Bound states of a network with six attractive vertices and three leads

The wires are CD, EJ, FI, GJ, HK of length 1; AB, BC, CE, DF, FG, FH of length 2. Half-infinite leads start at B and E (two of them). A continuous ψ has the energy ∫ψ′² + Σαψ(vertex)², with α = −3 at D and H; α = −2 at B, F, J and K; α = 0 at A, E and I; α = 2 at C and G. Count the levels λ = −κ² below the continuum, and bound them.

Bounds on λ and κ are rounded outwards (lower ones down, upper ones up), and for the supersolution κ coth κℓ is rounded down and κ/sinh κℓ up. Percentages and factors come from the printed bounds, and are rounded up.

For given vertex values, named after the vertices, the least energy is approached with ψ linear on the wires and nearly constant on the leads:

A²/2 − B² + 4C² − 3D²/2 + 3E²/2 + F²/2 + 7G²/2 − 3H²/2 + I² − K² − AB − BC − 2CD − CE − DF − 2EJ − FG − FH − 2FI − 2GJ − 2HK
= (1/2)(A − B)² − (3/2)(B + C/3)² + (I − F)² − (K + H)² − (1/2)(H + F)² + (25/6)(C − 6D/25 − 3E/25)² − (87/50)(D + 2E/29 + 25F/87)² + (42/29)(E + F/42 − 29J/42)² + (1/7)(F − 7G/2 + J/6)² + (7/4)(G − 11J/21)² − (74/63)J².

With five negative squares, there are exactly five negative levels.

Cutting every wire at its midpoint lowers all levels, and forcing ψ = 0 at a vertex's neighbours raises the lowest. Either way, each attractive vertex is left at the centre of a star, whose κ solves one equation.

vertex | cut star | pinned star
B | κ[1 + 2 tanh(κ)] = 2, κ ≤ 0.843 | κ[1 + 2 coth(2κ)] = 2, κ ≥ 0.583
D, H | κ[tanh(κ/2) + tanh(κ)] = 3, κ ≤ 1.803 | κ[coth(κ) + coth(2κ)] = 3, κ ≥ 1.4
F | κ[tanh(κ/2) + 3 tanh(κ)] = 2, κ ≤ 0.826 | unbound: Σ1/ℓ = 5/2 ≥ 2
J | κ[2 tanh(κ/2)] = 2, κ ≤ 1.544 | unbound: Σ1/ℓ = 2 ≥ 2
K | κ[tanh(κ/2)] = 2, κ ≤ 2.4 | κ[coth(κ)] = 2, κ ≥ 1.91

So −5.76 ≤ λ₁ ≤ −3.64.

For given vertex values, the least energy plus κ²∫ψ² is a quadratic form. Its matrix Q has the diagonal α + κ×(leads) + Σκ coth κℓ and the off-diagonals −κ/sinh κℓ. At κ = 2.14, (κ coth κℓ, κ/sinh κℓ) is (2.200, 0.511) for ℓ = 1; (2.140, 0.060) for ℓ = 2. Rounded down and applied to (1, 1, 1, 1, 1, 1, 1, 9, 1, 1, 23), Q gives

A: 2.140×1 − 0.060×1 = 2.08
B: 4.420×1 − 0.060×(1 + 1) = 4.3
C: 8.480×1 − 0.060×(1 + 1) − 0.511×1 = 7.849
D: 1.340×1 − 0.511×1 − 0.060×1 = 0.769
E: 8.620×1 − 0.060×1 − 0.511×1 = 8.049
F: 6.620×1 − 0.060×(1 + 1 + 9) − 0.511×1 = 5.449
G: 6.340×1 − 0.060×1 − 0.511×1 = 5.769
H: 1.340×9 − 0.060×1 − 0.511×23 = 0.247
I: 2.200×1 − 0.511×1 = 1.689
J: 2.400×1 − 0.511×(1 + 1) = 1.378
K: 0.200×23 − 0.511×9 = 0.001

Such a positive vector with no negative row (a supersolution) makes Q positive semidefinite, so λ₁ ≥ −4.5796. In general Q has one negative pivot for each level below −κ². Take the pivots from A to K.

At κ = 2.137 they are 2.14, 4.41, 8.47, 1.30, 8.61, 6.61, 6.33, 1.33, 2.16, 2.32, 0.0013, and at 2.136 the negative one is K's −7.0×10⁻⁵, so −4.5668 ≤ λ₁ ≤ −4.5624.
At κ = 1.455 they are 1.46, 2.37, 6.54, 0.0074, 5.95, 0.580, 5.04, 0.042, −0.208, 1.18, 36.9, and at 1.454 the negative ones are F's −0.57 and K's −5.0, so −2.1171 ≤ λ₂ ≤ −2.1141.
At κ = 0.818 they are 0.883, 0.459, 4.74, −1.07, 3.71, 1.96, 4.04, −0.960, 0.823, 0.011, 0.0032, and at 0.817 the negative ones are D's −1.1, H's −0.96 and K's −0.0019, so −0.6692 ≤ λ₃ ≤ −0.6674.
At κ = 0.793 they are 0.862, 0.385, 4.63, −1.11, 3.63, 1.89, 4.00, −0.998, 0.791, −0.026, 0.0014, and at 0.792 the negative ones are D's −1.1, H's −1.0, J's −0.027 and K's −0.00060, so −0.6289 ≤ λ₄ ≤ −0.6272.
At κ = 0.672 they are 0.770, 0.028, −0.278, 2.02, 2.99, 1.37, 3.81, −1.19, 0.557, −0.217, −0.204, and at 0.671 the negative ones are C's −0.86, D's −0.076, H's −1.1, J's −0.18 and K's −0.084, so −0.4516 ≤ λ₅ ≤ −0.4502.

Against those upper bounds, κ² of the deepest cut stars overstates the binding energies by at most 27%, 54%, a factor of 4.9, a factor of 3.9 and 58%, and the supersolution, with κ set just above the numerical ground state's, overstates the first by at most 0.38%.

With R the inverse of the zero-energy form's matrix, changing one α by −1/Rᵥᵥ makes that form singular, and a level passes through zero.

vertex | α | Rᵥᵥ | the count becomes
A | 0 | 101/74 | 6 for α < −74/101 ≈ −0.733
B | −2 | −47/74 | 4 for α ≥ −20/47 ≈ −0.426
C | 2 | 21/74 | 6 for α < −32/21 ≈ −1.52
D | −3 | 25/74 | 6 for α < −149/25 ≈ −5.96
E | 0 | 25/74 | 6 for α < −74/25 ≈ −2.96
F | −2 | 861/74 | 6 for α < about −2.09
G | 2 | 25/74 | 6 for α < −24/25 ≈ −0.960
H | −3 | 713/74 | 6 for α < about −3.10
I | 0 | 935/74 | 6 for α < −74/935 ≈ −0.0791
J | −2 | −63/74 | 4 for α ≥ −52/63 ≈ −0.825
K | −2 | 639/74 | 6 for α < about −2.12